Which importance score picks the best cubic operators

Example 1: cyclopropanone, in the valence orbitals of 6-31G

Cyclopropanone (C₃H₄O, SMILES O=C1CC1, with its heavy atoms numbered from the left). Its nuclei are fixed at these points, in Å:
O 0 0 1.575
C2 0 0 0.385
C3 0 −0.769 −0.857
C4 0 0.769 −0.857
H5 0.903 −1.281 −1.155
H6 −0.903 −1.281 −1.155
H7 −0.903 1.281 −1.155
H8 0.903 1.281 −1.155
We keep 22 electrons in 20 localized RHF/6-31G valence orbitals, freeze 8 core electrons and leave out everything beyond the span of the intrinsic atomic orbitals (built on a minimal ANO-RCC basis). Filled in Hartree–Fock: 1 = sp(O), 2 = py(O), 3 = σ(O–C2), 4 = πx(O–C2), 5 = σ(C2–C3), 6 = σ(C2–C4), 7 = σ(C3–C4), 8 = σ(C3–H5), 9 = σ(C3–H6), 10 = σ(C4–H7), 11 = σ(C4–H8). Empty: 12 = σ*(O–C2), 13 = πx*(O–C2), 14 = σ*(C2–C3), 15 = σ*(C2–C4), 16 = σ*(C3–C4), 17 = σ*(C3–H5), 18 = σ*(C3–H6), 19 = σ*(C4–H7), 20 = σ*(C4–H8).

H is the Hamiltonian in these orbitals, defined by its integrals rounded to doubles, and E₀ is its lowest singlet energy, in this finite basis and not the continuum. Energies are in millihartree, measured from the Hartree–Fock energy, rounded to −190.63365 hartree. Hartree–Fock means the solution that our iterations reach, which need not be the lowest. Bounds are proved, rounding errors included, and other numbers are only computed. The bounds are rounded outwards, and the windows between them come from the printed numbers. A solve can stop short of its optimum, usually by under 0.1 millihartree, so two solves of the same program can differ slightly.

A lower bound L comes from a semidefinite program that writes H − L as a sum of squares, plus terms that vanish at this electron number and spin. The P, Q and G conditions supply the squares O†O in which O is a sum of terms a_p a_q (P), of terms a†_p a†_q (Q), or of terms a†_p a_q and a constant (G). The T2′ condition supplies (C + u)†(C + u) + (C + v)(C + v)†, whose three-body parts cancel. Here C is a sum of cubic terms a†_p a_q a_r, and u and v are sums of single annihilators. We use the doublet part of T2′, in which C has spin ½ and is a sum of terms E_pq a_r, where E_pq = a†_p↑ a_q↑ + a†_p↓ a_q↓. The dual program minimizes the energy over one- and two-electron density matrices that give the vanishing terms a zero mean and no allowed square a negative one. No real state need have these relaxed density matrices. A square's mean is a quadratic form in its coefficients, so each condition says that this form's matrix has no negative eigenvalue. To write it, we normal-order the terms with respect to Hartree–Fock, and count distinct products of spin-orbital operators as orthonormal.

An upper bound comes from a trial state, for which we try two or more choices of orbitals and starting point, suggested by a rough solve with T2′, and keep the most promising. Apart from the bound, we compute the state's second-order perturbation correction, from a random sample of its terms if there are too many to sum.

A selected-CI trial state of about 1 million determinants in localized orbitals gives E₀ ≤ −248.8, and second-order perturbation theory would lower its energy by 0.64. P, Q and G give E₀ ≥ −338.8, so the window between the bounds is 90.0 wide.

The whole T2′ matrix has rows for 20³ = 8000 index triples pqr. It gives E₀ ≥ −252.0, a window of 3.2. We now start from no triples, and add them in batches. In each round every score below proposes the remaining triples that it ranks highest, we solve with each proposal, and we keep the one that gains most. The batches' sizes are drawn at random, first as 2% to 4% of all triples and then as 45% to 90% of those that we have, and rounded to one figure. We stop once we have 97% of the whole matrix's gain, or when the next batch, before rounding, would take us past 70% of its triples. The triples pqr and prq go together, with the larger of their scores. We work out the scores with energies in hartree, and add 10⁻⁷ d_p d_q d_r to break ties. Here d_p is how far the trial state's occupation of p lies from Hartree–Fock's, and Γ_ps,qr = Σ_στ ⟨a†_pσ a†_sτ a_rτ a_qσ⟩ is the two-electron density matrix.
- median change: the median of d_p, d_q and d_r.
- occupied indices: how many of p, q and r are occupied in Hartree–Fock.
- occupied annihilators: how many of q and r are occupied in Hartree–Fock.
- relaxed Γ: the sum of Γ_ps,qr² over s in the present relaxed density matrices, for p and s different from q and r.
- discrepancy: the sum over s of the squared difference between the present relaxed Γ_ps,qr and the trial state's.
- random: a random number.

In order of the orbitals, d = 0.005, 0.013, 0.018, 0.072, 0.028, 0.028, 0.033, 0.022, 0.022, 0.022, 0.022, 0.024, 0.076, 0.033, 0.033, 0.034, 0.022, 0.022, 0.022, 0.022.

Before trying a change, we find the lowest and the fifth-lowest eigenvalue of the enlarged T2′ matrix at the present relaxed density matrices, in thousandths. A negative eigenvalue is a violation, and any above −0.05 is shown as 0. For each proposal we also give its two highest triples, and its commonest patterns. A pattern such as e†ff says that p is an empty valence orbital and q and r are filled.

Round 1, with a batch of at most 200 triples.
score | highest triples | patterns | lowest eigenvalue | fifth
median change | (13,13,13) (4,13,13) | e†fe 27%, f†fe 24%, f†ee 14% | −3.3 | −0.6
occupied indices | (4,4,4) (4,7,4) | f†ff 100% | −0.8 | 0
occupied annihilators | (13,4,4) (4,4,4) | e†ff 59%, f†ff 41% | 0 | 0
relaxed Γ | (13,4,4) (4,13,13) | e†ff 53%, f†ee 47% | −9.7 | −3.5
discrepancy | (1,13,1) (3,13,3) | e†ff 35%, f†ff 26%, f†ee 21% | −1.4 | 0
random | (7,14,2) (12,20,14) | f†fe 31%, e†fe 22%, f†ff 14% | 0 | 0
Gains (here and below, from the unrounded bounds), largest first: relaxed Γ 4.7, median change 0.15, discrepancy 0.02, occupied indices 0.01, occupied annihilators 0.01, random 0.01.
The best proposal makes 199 triples and gives E₀ ≥ −334.1, a window of 85.3.

Round 2, with a batch of at most 200 triples.
score | highest triples | patterns | lowest eigenvalue | fifth
median change | (13,13,13) (13,13,4) | f†fe 29%, e†fe 27%, f†ff 14% | −8.9 | −4.4
occupied indices | (4,4,4) (4,7,4) | f†ff 100% | −4.8 | −2.4
occupied annihilators | (4,4,4) (13,7,4) | f†ff 52%, e†ff 48% | −3.6 | −2.8
relaxed Γ | (5,15,12) (6,14,12) | f†ee 50%, e†ff 46% | −12.4 | −8.8
discrepancy | (1,13,1) (3,13,3) | f†ff 60%, e†ff 21%, f†fe 11% | −7.9 | −4.8
random | (20,13,5) (9,13,3) | f†fe 28%, e†fe 25%, f†ff 13% | −4.6 | −2.8
Gains, largest first: relaxed Γ 16.6, discrepancy 6.5, median change 5.9, random 2.7, occupied annihilators 2.1, occupied indices 1.2.
The best proposal makes 399 triples and gives E₀ ≥ −317.5, a window of 68.7.

Round 3, with a batch of at most 300 triples.
score | highest triples | patterns | lowest eigenvalue | fifth
median change | (13,13,13) (13,13,4) | e†fe 31%, f†fe 22%, e†ee 19% | −10.2 | −6.4
occupied indices | (4,4,4) (4,7,4) | f†ff 100% | −6.7 | −4.6
occupied annihilators | (4,4,4) (13,7,4) | f†ff 55%, e†ff 45% | −6.2 | −3.4
relaxed Γ | (5,16,16) (16,5,5) | e†ff 53%, f†ee 46% | −7.9 | −6.2
discrepancy | (3,13,3) (1,13,1) | f†ff 57%, e†ff 19%, f†fe 15% | −8.1 | −6.7
random | (2,18,2) (14,20,11) | f†fe 30%, e†fe 26%, e†ee 14% | −4.7 | −3.3
Gains, largest first: relaxed Γ 16.3, discrepancy 14.3, median change 7.9, occupied indices 5.5, occupied annihilators 4.7, random 4.6.
The best proposal makes 699 triples and gives E₀ ≥ −301.3, a window of 52.5.

Round 4, with a batch of at most 400 triples.
score | highest triples | patterns | lowest eigenvalue | fifth
median change | (13,13,13) (13,13,4) | e†fe 33%, e†ee 23%, f†fe 23% | −13.5 | −7.4
occupied indices | (4,4,4) (4,7,4) | f†ff 100% | −7.5 | −4.9
occupied annihilators | (4,4,4) (13,7,4) | f†ff 64%, e†ff 36% | −6.1 | −4.0
relaxed Γ | (4,15,15) (4,14,14) | e†ff 53%, f†ee 44% | −7.1 | −5.3
discrepancy | (3,13,3) (1,13,1) | f†ff 46%, f†fe 24%, e†ff 16% | −11.8 | −8.0
random | (20,19,12) (2,18,4) | f†fe 31%, e†fe 24%, f†ff 19% | −5.5 | −4.0
Gains, largest first: discrepancy 13.7, median change 9.2, relaxed Γ 8.4, random 6.0, occupied indices 5.7, occupied annihilators 4.1.
The best proposal makes 1099 triples and gives E₀ ≥ −287.6, a window of 38.8.

Round 5, with a batch of at most 600 triples.
score | highest triples | patterns | lowest eigenvalue | fifth
median change | (13,13,13) (16,13,13) | f†fe 31%, e†fe 29%, e†ee 14% | −7.4 | −5.6
occupied indices | (4,4,4) (7,4,4) | f†ff 100% | −3.1 | −2.4
occupied annihilators | (4,4,4) (16,4,4) | f†ff 66%, e†ff 34% | −3.4 | −2.6
relaxed Γ | (2,13,13) (6,14,14) | f†ee 46%, e†ff 42% | −5.0 | −3.7
discrepancy | (10,10,7) (11,11,7) | e†ff 34%, f†fe 33%, f†ee 23% | −6.9 | −4.4
random | (11,16,6) (4,13,5) | f†fe 30%, e†fe 25%, f†ff 16% | −3.7 | −2.5
Gains, largest first: discrepancy 13.6, relaxed Γ 11.4, median change 6.9, occupied annihilators 4.8, random 4.4, occupied indices 3.4.
The best proposal makes 1699 triples and gives E₀ ≥ −274.0, a window of 25.2.

Round 6, with a batch of at most 800 triples.
score | highest triples | patterns | lowest eigenvalue | fifth
median change | (13,13,13) (16,13,13) | e†fe 35%, f†fe 27%, e†ee 21% | −5.5 | −3.7
occupied indices | (7,4,4) (6,4,4) | f†ff 100% | −1.8 | −1.5
occupied annihilators | (16,4,4) (7,4,4) | f†ff 75%, e†ff 25% | −2.2 | −1.7
relaxed Γ | (12,3,1) (13,14,4) | e†ff 37%, f†ee 37%, e†fe 14% | −3.7 | −2.3
discrepancy | (7,7,3) (15,8,3) | e†ff 37%, f†ee 24%, e†fe 22% | −4.1 | −2.4
random | (19,15,14) (3,20,9) | f†fe 33%, e†fe 28%, f†ff 17% | −2.4 | −1.9
Gains, largest first: relaxed Γ 8.3, discrepancy 7.5, median change 6.0, random 3.8, occupied annihilators 3.5, occupied indices 2.3.
The best proposal makes 2499 triples and gives E₀ ≥ −265.7, a window of 16.9.

Round 7, with a batch of at most 2000 triples.
score | highest triples | patterns | lowest eigenvalue | fifth
median change | (13,13,13) (16,13,13) | e†fe 33%, f†fe 30%, e†ee 19% | −5.6 | −4.1
occupied indices | (7,4,4) (10,4,4) | f†ff 55%, f†fe 43% | −3.8 | −2.9
occupied annihilators | (16,4,4) (7,4,4) | f†ff 55%, e†fe 20%, f†fe 17% | −4.2 | −2.9
relaxed Γ | (3,12,6) (3,12,5) | f†fe 35%, e†fe 31%, e†ee 12% | −5.1 | −4.3
discrepancy | (7,7,3) (16,16,3) | f†fe 40%, e†fe 31%, f†ff 12% | −5.5 | −4.5
random | (3,17,11) (15,13,5) | e†fe 32%, f†fe 31%, f†ff 20% | −3.5 | −3.0
Gains, largest first: discrepancy 11.1, median change 8.5, relaxed Γ 8.1, random 6.6, occupied indices 4.8, occupied annihilators 4.5.
The best proposal makes 4498 triples and gives E₀ ≥ −254.5, a window of 5.7.

So 56% of the triples gain 84.3 of the possible 86.8, or 97%.

Example 2: methanediol with its O1–C and C–O3 bonds stretched to 1.90 Å, in the valence orbitals of 6-31G

The definitions and methods carry over from above, with every symbol now referring to this example.

Methanediol (CH₄O₂, SMILES OCO, with its heavy atoms numbered from the left), with its O1–C and C–O3 bonds stretched from 1.39 to 1.90 Å. Its nuclei are fixed at these points, in Å:
O1 1.577 −0.126 −0.33
C 0 0 0.722
O3 −1.577 0.126 −0.33
H4 1.65 0.659 −0.887
H5 0.003 0.897 1.356
H6 −0.003 −0.897 1.356
H7 −1.65 −0.659 −0.887
We keep 20 electrons in 16 localized RHF/6-31G valence orbitals, freeze 6 core electrons and leave out everything beyond the span of the intrinsic atomic orbitals (built on a minimal ANO-RCC basis). Filled in Hartree–Fock: 1 = sp(O1), 2 = p(O1), 3 = σ(O1–C), 4 = σ(O1–H4), 5 = σ(C–O3), 6 = σ(C–H5), 7 = σ(C–H6), 8 = sp(O3), 9 = p(O3), 10 = σ(O3–H7). Empty: 11 = σ*(O1–C), 12 = σ*(O1–H4), 13 = σ*(C–O3), 14 = σ*(C–H5), 15 = σ*(C–H6), 16 = σ*(O3–H7).

Energies are in millihartree, measured from the Hartree–Fock energy, rounded to −189.65576 hartree.

A selected-CI trial state of about 1 million determinants in localized orbitals gives E₀ ≤ −201.9, and second-order perturbation theory would lower its energy by less than 0.01. P, Q and G give E₀ ≥ −242.1, so the window between the bounds is 40.2 wide.

The whole T2′ matrix has rows for 16³ = 4096 index triples pqr. It gives E₀ ≥ −203.6, a window of 1.7. We now start from no triples, and add them in batches.
- exchange: the exchange integral (pq|qp) times d_r.
- integrals: the sum of (pq|sr)² over s ≠ r.
- trial Γ: the sum of Γ_ps,qr² over s in the trial state, for p and s different from q and r.
- eigenvectors: the squared coefficient of the triple in the ten lowest eigenvectors of the whole T2′ matrix at the present relaxed density matrices, each weighted by the size of its eigenvalue, and averaged over pqr and prq.
- weighted eigenvectors: the triple's diagonal element in the whole T2′ matrix at the present relaxed density matrices, times its squared coefficient in the ten lowest eigenvectors, each weighted by the size of its eigenvalue, and averaged over pqr and prq.

In order of the orbitals, d = 0.009, 0.006, 0.109, 0.023, 0.109, 0.025, 0.025, 0.009, 0.006, 0.023, 0.120, 0.026, 0.120, 0.026, 0.026, 0.026.

Round 1, with a batch of at most 90 triples.
score | highest triples | patterns | lowest eigenvalue | fifth
exchange | (8,11,8) (1,11,1) | f†fe 38%, f†ff 36%, e†ee 18% | −3.6 | −1.0
integrals | (1,11,1) (8,13,8) | f†fe 36%, f†ff 29%, e†fe 18% | −4.1 | −1.2
relaxed Γ | (13,5,5) (11,3,3) | f†ee 51%, e†ff 49% | −7.5 | −1.1
trial Γ | (3,11,11) (5,13,13) | e†ff 53%, f†ee 47% | −5.3 | −0.1
eigenvectors | (3,11,11) (5,13,13) | e†ee 42%, f†ff 33%, f†fe 13% | −7.3 | −2.3
weighted eigenvectors | (3,11,11) (5,13,13) | f†ee 49%, e†ff 40% | −8.8 | −1.7
Gains (here and below, from the unrounded bounds), largest first: weighted eigenvectors 3.2, relaxed Γ 1.9, trial Γ 1.3, eigenvectors 1.3, integrals 0.98, exchange 0.35.
The best proposal makes 90 triples and gives E₀ ≥ −238.9, a window of 37.0.

Round 2, with a batch of at most 50 triples.
score | highest triples | patterns | lowest eigenvalue | fifth
exchange | (8,11,8) (1,11,1) | f†fe 64%, f†ff 36% | −6.2 | −1.5
integrals | (1,11,1) (8,13,8) | f†fe 48%, f†ff 36% | −2.9 | −0.8
relaxed Γ | (4,12,12) (10,16,16) | e†ff 56%, f†ee 44% | −7.6 | −1.0
trial Γ | (10,16,16) (4,12,12) | e†ff 68%, f†ee 32% | −4.4 | −1.4
eigenvectors | (16,16,13) (12,12,11) | e†ee 56%, f†ff 28% | −8.6 | −3.6
weighted eigenvectors | (12,4,4) (16,10,10) | e†ff 28%, e†ee 28%, f†ee 16% | −9.4 | −1.7
Gains, largest first: weighted eigenvectors 3.5, relaxed Γ 3.3, eigenvectors 3.2, trial Γ 2.6, exchange 1.3, integrals 1.1.
The best proposal makes 140 triples and gives E₀ ≥ −235.4, a window of 33.5.

Round 3, with a batch of at most 100 triples.
score | highest triples | patterns | lowest eigenvalue | fifth
exchange | (8,11,8) (1,11,1) | f†fe 36%, f†ff 32%, e†fe 16% | −11.7 | −5.7
integrals | (1,11,1) (8,13,8) | f†fe 40%, f†ff 38%, e†fe 12% | −9.8 | −5.1
relaxed Γ | (10,16,16) (4,12,12) | e†ff 50%, f†ee 46% | −5.7 | −3.8
trial Γ | (10,16,16) (4,12,12) | f†ee 40%, e†ff 40%, e†fe 12% | −5.3 | −3.0
eigenvectors | (12,12,12) (16,16,16) | e†ee 28%, e†fe 26%, f†fe 24% | −10.5 | −5.2
weighted eigenvectors | (13,10,5) (11,4,3) | e†ff 30%, f†ee 22%, e†fe 16% | −10.0 | −4.8
Gains, largest first: eigenvectors 6.1, integrals 6.0, weighted eigenvectors 5.3, relaxed Γ 5.2, trial Γ 4.9, exchange 4.3.
The best proposal makes 240 triples and gives E₀ ≥ −229.3, a window of 27.4.

Round 4, with a batch of at most 200 triples.
score | highest triples | patterns | lowest eigenvalue | fifth
exchange | (8,11,8) (1,11,1) | f†fe 44%, f†ff 32%, e†fe 14% | −6.5 | −5.1
integrals | (1,11,1) (8,13,8) | f†fe 36%, f†ff 34%, e†fe 19% | −6.0 | −3.9
relaxed Γ | (10,16,16) (4,12,12) | f†ee 40%, e†ff 40%, f†fe 10% | −7.8 | −5.2
trial Γ | (10,16,16) (4,12,12) | e†ff 39%, f†ee 33%, f†fe 14% | −7.5 | −5.2
eigenvectors | (16,16,10) (12,12,4) | e†fe 33%, f†fe 31%, f†ff 21% | −9.9 | −6.6
weighted eigenvectors | (10,16,16) (4,12,12) | e†ff 35%, f†ee 29%, e†fe 11% | −10.8 | −7.3
Gains, largest first: weighted eigenvectors 10.3, relaxed Γ 10.2, trial Γ 9.5, integrals 7.9, exchange 5.7, eigenvectors 5.2.
The best proposal makes 440 triples and gives E₀ ≥ −219.0, a window of 17.1.

Round 5, with a batch of at most 300 triples.
score | highest triples | patterns | lowest eigenvalue | fifth
exchange | (8,11,8) (1,11,1) | f†fe 41%, f†ff 35%, e†fe 17% | −3.9 | −1.8
integrals | (1,11,1) (8,13,8) | f†ff 42%, f†fe 38%, e†fe 19% | −4.3 | −2.7
relaxed Γ | (8,16,13) (1,12,11) | e†ff 50%, f†ee 34% | −3.5 | −2.4
trial Γ | (4,13,12) (10,16,11) | e†ff 46%, f†ee 25%, f†fe 16% | −3.3 | −2.4
eigenvectors | (6,13,7) (7,11,6) | f†fe 41%, e†fe 33%, f†ff 15% | −7.1 | −4.9
weighted eigenvectors | (11,13,6) (3,11,7) | f†fe 33%, e†fe 24%, e†ff 15% | −6.6 | −4.8
Gains, largest first: weighted eigenvectors 6.9, integrals 6.5, eigenvectors 5.7, relaxed Γ 5.3, trial Γ 5.3, exchange 4.8.
The best proposal makes 740 triples and gives E₀ ≥ −212.1, a window of 10.2.

Round 6, with a batch of at most 500 triples.
score | highest triples | patterns | lowest eigenvalue | fifth
exchange | (8,11,8) (1,11,1) | f†ff 38%, f†fe 31%, e†fe 20% | −2.6 | −1.8
integrals | (1,11,1) (8,13,8) | f†ff 40%, f†fe 28%, e†fe 26% | −3.5 | −2.5
relaxed Γ | (4,13,12) (10,16,11) | e†ff 50%, f†ee 37% | −2.1 | −1.4
trial Γ | (4,13,12) (10,16,11) | e†ff 44%, f†ee 26%, f†fe 16% | −2.1 | −1.5
eigenvectors | (13,16,10) (11,12,4) | f†fe 42%, f†ff 26%, e†fe 24% | −4.5 | −3.2
weighted eigenvectors | (13,16,10) (11,12,4) | e†ff 25%, e†fe 23%, f†fe 22% | −4.7 | −3.3
Gains, largest first: integrals 5.2, exchange 4.8, weighted eigenvectors 4.5, eigenvectors 4.2, trial Γ 3.7, relaxed Γ 3.4.
The best proposal makes 1240 triples and gives E₀ ≥ −206.9, a window of 5.0.

Round 7, with a batch of at most 1000 triples.
score | highest triples | patterns | lowest eigenvalue | fifth
exchange | (8,12,8) (1,16,1) | f†fe 36%, f†ff 25%, e†fe 14% | −2.0 | −1.3
integrals | (8,11,9) (9,11,8) | f†fe 35%, f†ff 19%, e†fe 18% | −2.8 | −1.8
relaxed Γ | (8,14,13) (1,15,11) | e†ff 41%, f†ee 22%, f†fe 21% | −2.8 | −1.7
trial Γ | (16,10,3) (12,5,4) | e†ff 34%, f†fe 25%, f†ee 19% | −1.9 | −1.3
eigenvectors | (6,5,3) (7,5,3) | f†fe 51%, f†ff 28%, e†fe 15% | −3.0 | −1.5
weighted eigenvectors | (6,5,3) (7,5,3) | e†ff 26%, f†fe 25%, f†ff 16% | −3.2 | −2.0
Gains, largest first: relaxed Γ 2.9, integrals 2.8, trial Γ 2.8, weighted eigenvectors 2.8, exchange 2.2, eigenvectors 1.3.
The best proposal makes 2240 triples and gives E₀ ≥ −204.1, a window of 2.2.

So 55% of the triples gain 38.0 of the possible 38.5, or 99%.